A moment bootstrap for the Hubbard model on the square lattice at n = 1

Spin-½ electrons move on an infinite two-dimensional lattice. The bond vectors, in the lattice basis, are (1,0), (0,1). Each site has four bonds.

  H = −Σ_bonds t T_ij + Σ_sites (U/2) q_i²,

with T_ij = Σ_σ (c†_iσ c_jσ + h.c.) and q_i = n_i − 1. Here t = 1 and U = 2. There is n = 1 electron per site, and e is the ground-state energy per site. Which families of operators raise the lower bound on e most?

Bounds on e are rounded outwards (lower ones down, upper ones up). Gaps and percentages come from the rounded bounds.

For any operators O_a, the matrix ⟨O_a† O_b⟩ is positive semidefinite. The expectation values (moments) of a ground state averaged over the symmetries of H, particle–hole included, obey this. So the least energy of all symmetric moments that do, and that have the given density, is a lower bound, which a sum of squares certifies. Sites are named by position, so 10 is the site at (1,0). The equation of motion
  [c↑(11), H] = −[c↑(01) + c↑(10) + c↑(12) + c↑(21)] + 2(n↓(11) − ½) c↑(11)
suggests which O to try.

Positive density matrices on single bonds, kept throughout, give e ≥ −3.5312. At that optimum the amplitudes g = ⟨c†_i↑ c_j↑⟩ around a site have Σg² = 4 × 0.49614² ≈ 0.985, above Pauli's limit ⟨n↑⟩(1 − ⟨n↑⟩) = 0.500 × 0.500 ≈ 0.250. Operators are taken from windows: those of radius 0 to 2, counted in bonds, around the sites 00 01 02 10 11 hold 5, 14 and 27 sites. Taking as O every c_i and c†_i in the largest window gives −1.6593. That optimum has Σg² = 4 × 0.2134² ≈ 0.182. The site is empty, spin up, spin down or doubly occupied with probabilities 0.024, 0.476, 0.476 and 0.024, for which Cauchy–Schwarz allows 0.476(√0.024 + √0.024)² ≈ 0.046, so no state has these moments. Adding b_iσ = (2n_i,−σ − 1)c_iσ gives −1.3052. With windows of radius 0, 1 and 2 this bound is −1.6726, −1.3611 and −1.3052.

Upper bounds come from trial states. Uncorrelated sites, filled at random so as to minimize just the on-site terms, have energy 0. A Hartree–Fock state in a doubled cell (local spins up to 0.19, hardly any net spin) gives e ≤ −1.1387. Separate strips holding 7/8 of the bonds, in matrix-product states of bond dimension 50, give e ≤ −1.0103. A gap is the distance from a lower bound to −1.1387, relative to the energy 1.1387 gained over the uncorrelated sites.

Each round now tries every remaining family and keeps the best. One-site operators fill the window of radius 2, and the others that of radius 1, which has 19 bonds. Here a pair i, j is a bond; a triple i, j, k is any three connected sites; l is two bonds from i; S is the spin. Adjoints and all spin components are included. The 4-site ρ is the density matrix of the sites 00 01 10 11. A ground state also has ⟨[H, O]⟩ = 0, which is tried for number-conserving O of low degree whose equation needs no new moments. Trials above a size limit were skipped. Each entry is the rise of the rounded lower bound, in percent of the distance 0.1665 from −1.3052 to the upper bound, and 0 stands for anything under 0.05.
family | new moments at first | round 1 | round 2 | round 3 | round 4 | round 5 | round 6
{n_i, n_i², S_i, c†_i c_j} | 139 | 0 | 0 | 0.1 | 0.4 | 0.1 | 0.1
{c_i c_i, c_i c_j} | 53 | 0 | 0 | 0 | 0 | 0 | 0
q_i c_j | 67 | 2.9 | 0.4 | 0.7 | 2.6 | kept | kept
S_i c_j | 92 | 11.1 | kept | kept | kept | kept | kept
c†_i c_j c_j | 67 | 0.8 | 0.1 | 0.2 | 0.4 | 0.3 | kept
q_i b_j | 67 | 2.5 | 0.2 | 0.8 | kept | kept | kept
q_i q_j c_k | 518 | 0 | 0 | not tried | not tried | not tried | not tried
c†_i c_l | 157 | 0 | 0 | 0 | 0 | 0 | 0
S_i c_l | 221 | 8.7 | 6.3 | kept | kept | kept | kept
S_i S_l | 113 | 0 | 0 | 0 | 0 | 0 | 0
4-site ρ | 96 | 0 | 0.1 | 0.1 | 0.2 | 0.1 | 0.1
⟨[H, O]⟩ = 0 | 0 | no equations | no equations | no equations | no equations | no equations | 0.4
Once q_i b_j is in, the gain from q_i c_j grows from 0.7% to 2.6%. Once S_i c_l is in, the gain from q_i b_j grows from 0.2% to 0.8%. Most of what q_i c_j offered in round 1 is also supplied by S_i c_j.

In the ladder each row adds to those above it. The last columns are some uncertified means at one optimum. Sums and limits use their unrounded values.
added | moments | largest matrix | seconds for this solve alone | lower bound | gap | q_i² | T_ij | S_i·S_j | Σg² | its Cauchy–Schwarz limit
bonds only | 7 | 4 | <0.1 | −3.5312 | 210% | 0.438 | 1.985 | −0.422 | 0.985 | 0.246
c_i | 15 | 27 | <0.1 | −1.6593 | 46% | 0.048 | 0.854 | −0.714 | 0.182 | 0.046
b_i | 32 | 54 | <0.1 | −1.3052 | 15% | 0.317 | 0.811 | −0.300 | 0.165 | 0.217
S_i c_j | 124 | 92 | 0.2 | −1.2868 | 13% | 0.355 | 0.821 | −0.112 | 0.168 | 0.229
S_i c_l | 452 | 148 | 1 | −1.2763 | 12% | 0.368 | 0.822 | −0.106 | 0.169 | 0.232
q_i b_j | 622 | 186 | 3 | −1.2750 | 12% | 0.369 | 0.822 | −0.107 | 0.169 | 0.233
q_i c_j | 817 | 224 | 4 | −1.2707 | 12% | 0.374 | 0.822 | −0.109 | 0.169 | 0.234
c†_i c_j c_j | 1056 | 262 | 9 | −1.2702 | 12% | 0.375 | 0.823 | −0.108 | 0.169 | 0.234
⟨[H, O]⟩ = 0 | 1056 | 262 | 7 | −1.2696 | 11% | 0.379 | 0.824 | −0.106 | 0.170 | 0.235
A spin with four neighbours has Σ_j S_i·S_j ≥ −1.5. In the row 'b_i', a site holds a spin with probability 0.682, which allows −1.023, yet the sum is −1.198. The later rows respect this to 0.01.

From the bound −1.2696 after round 6, leaving out c_i costs 0.2871; b_i costs 0.1008; S_i c_l costs 0.0090; S_i c_j costs 0.0048; q_i c_j costs 0.0043; q_i b_j costs 0.0025; c†_i c_j c_j costs 0.0011; ⟨[H, O]⟩ = 0 costs 0.0006.

The gap 0.1309 of the best bound splits among the terms of H by the difference of their uncertified means:
term | coefficient per site | mean in the bound | in the best trial state | part of the gap
q_i² | 1 | 0.379 | 0.430 | 0.051
T_ij | −2 | 0.824 | 0.784 | 0.080

Result: −1.2696 ≤ e ≤ −1.1387, a gap of 11%.